Torsional levels of benzoyl fluoride

Let φ be the O–C–C–C dihedral angle of benzoyl fluoride (SMILES O=C(F)c1ccccc1). In cm⁻¹, on 2π-periodic functions,

H = −F d²/dφ² + V, F = 0.581, V = 1076 − 1149 cos 2φ + 73 cos 4φ.

V was fitted to MP2/def2-TZVP energies along a relaxed scan (rms error 4 cm⁻¹), and F to the inverse reduced moment of inertia; the rounded numbers define H. Let E₀ < E₁ < … be the levels whose states are even in φ and have period π. Bound the ground level E₀ and the spacings above it, and find what they prove about the shape of benzoyl fluoride. All claims are about this model, not about experiment.

Bounds, including derived ones, the tabulated min U and any figure marked "at least" or "at most", are rounded outwards (lower ones down, upper ones up). Percentages come from the printed numbers.

Between 0° and 90°, V peaks at 90° (2298.0). The well at 0° has V = 0.000000 and V″ = 3428.00000, so its harmonic quantum is √(2·0.581·3428.00000) = 63.113675 and its harmonic ground level 31.556838.

For any S(φ), Barta's inequality with exp S gives E₀ ≥ min U, where U = V − 0.581(S″ + S′²). A cosine series S makes U a polynomial in cos 2φ, whose minimum is checked by Sturm's theorem.

S = 13.5 cos 2φ gives U ≈ 864.226 − 1117.626 cos 2φ + 284.774 cos 4φ, with the minimum 31.172 at 6°.

S = 18.12376 cos 2φ − 1.13706 cos 4φ gives a U with the minima 31.54951 at 0° and 31.54944 at 9°.

S = 20.051191 cos 2φ − 1.911124 cos 4φ + 0.130196 cos 6φ gives a U with the minima 31.556261 at 4° and 31.556276 at 13°.

cosines in S | best min U found | distance to the upper bound 31.556476, relative to the zero-point energy 31.6 | time
1 | 31.17 | 1.2% | 100 ms
2 | 31.5494 | 0.022% | 100 ms
3 | 31.55626 | 0.00068% | 200 ms

Excited levels need another argument. Keep cos mφ for even m ≤ M. Within the omitted waves H ≥ 0.581m², and only the first 2 of them couple back, so a finite matrix bounds every level from below. That floor passes E₁ only from m ≈ √(157.7/0.581) = 16.5. The upper ends are Ritz values, and the results after this table use M = 48. Rows that would repeat the one above are left out.

M | E₀ | E₁ | time
8 | [−238, 51] | [68, 406] | 6 ms
16 | [−114, 33] | [33, 177] | 7 ms
24 | [31.542, 31.558] | [82, 158] | 8 ms
32 | [31.556474, 31.556476] | [157.73706, 157.73785] | 10 ms
40 | [31.556475, 31.556476] | [157.737678, 157.737679] | 20 ms

In this table Barta's bound with 3 cosines is passed at M = 32. The lowest harmonic level, 31.556838, is too high by at least 0.00036.

With E₁ in [157.737678, 157.737679], the spacing E₁ − E₀ is 126.18 to 126.19. The same truncation works in the other sectors, where the bounds are subtracted before rounding. Among sin mφ with even m, the lowest level is 63.105 to 63.106 above E₀. Among cos mφ with odd m, the lowest level is at most 2×10⁻⁹ above E₀. Among sin mφ with odd m, the lowest level is 63.105 to 63.106 above E₀. E₀ is about 2266.4 below the lowest peak, at 90°.

Gaps and ratios use the printed bounds unless stated. Intermediate decimals and uncertified values are each rounded from full precision.